An electron in a fourfold-symmetric island with 6 facets

In nm, the crystal is cut out by z ≥ 0, z ≤ 5 and x + 2z ≤ 12, with their images under x → −x, y → −y and x ↔ y. Bound the lowest eigenvalue λ of the continuum −∇² with hard walls, and the confinement energy 38.1λ/m meV for an effective mass of m = 0.067 electron masses.

Bounds are rounded outwards (lower ones down, upper ones up). Gaps, percentages and energies in meV come from the printed bounds.

facet | copies | corners | area | distance from (0, 0, 3) | copies×area/distance
z = 0 | 1 | (−12, −12, 0), (12, −12, 0), (12, 12, 0), (−12, 12, 0) | 576 | 3 | 192
z = 5 | 1 | (−2, −2, 5), (2, −2, 5), (2, 2, 5), (−2, 2, 5) | 16 | 2 | 8
x + 2z = 12 | 4 | (2, −2, 5), (12, −12, 0), (12, 12, 0), (2, 2, 5) | 70√5 | 6√5/5 | 700/3

The volume is 576 + 32/3 + 560 = 3440/3, and a ball of that volume has a lower level (Faber–Krahn), so λ ≥ 0.2340. A trial state that is constant on scaled copies of the surface gives λ ≤ π²Σ(area/distance)/(3×volume) ≈ π²×433.33/(3×1146.7), at most 1.244.

The section at height z has the area S = 576 − 192z + 16z² for 0 ≤ z ≤ 5. By Faber–Krahn in the plane it costs at least V = (2.4048255…)²π/S, so the lowest level of −f″ + Vf is a lower bound. With each slab's least V, integrate −f″ + Vf = 0.499f downwards from f(5) = 0:

down to z | largest S | V ≥ | −f′/f
4.75 | 25.00 | 0.726 | 4.02
4.5 | 36.00 | 0.504 | 2.01
4.25 | 49.00 | 0.370 | 1.31
4 | 64.00 | 0.283 | 0.947
3.75 | 81.00 | 0.224 | 0.709
3.5 | 100.0 | 0.181 | 0.534
3.25 | 121.0 | 0.150 | 0.393
3 | 144.0 | 0.126 | 0.272
2.75 | 169.0 | 0.107 | 0.162
2.5 | 196.0 | 0.0926 | 0.057
2.25 | 225.0 | 0.0807 | −0.048
2 | 256.0 | 0.0709 | −0.157
1.75 | 289.0 | 0.0628 | −0.279
1.5 | 324.0 | 0.0560 | −0.420
1.25 | 361.0 | 0.0503 | −0.596
1 | 400.0 | 0.0454 | −0.837
0.75 | 441.0 | 0.0411 | −1.21
0.5 | 484.0 | 0.0375 | −1.90
0.25 | 529.0 | 0.0343 | −3.89
0 | 576.0 | 0.0315 | −227

With no node, λ ≥ 0.499. Among states even under x → −x and y → −y, Liu's Crouzeix–Raviart bound (15502 faces) puts the first two levels above 0.507 and 0.826. Given the second, Lehmann–Goerisch turns each Ritz upper bound into a lower one, here with polynomials on 92 tetrahedra:

degree | functions | lower | upper | gap/upper | time
2 | 100 | 0.569 | 0.620 | 8.2% | 30 ms
3 | 359 | 0.6023 | 0.6079 | 0.92% | 50 ms
4 | 880 | 0.60602 | 0.60659 | 0.094% | 0.2 s
6 | 3076 | 0.606399 | 0.606476 | 0.013% | 0.6 s

With 0.606399 ≤ λ ≤ 0.606476, the energy is 344.832 to 344.877 meV, of which Faber–Krahn proves 39% and the slices 82%. The lowest level that is odd under x → −x lies in [0.8552, 0.8578], by the same method, so it is 141.4 to 143.0 meV higher.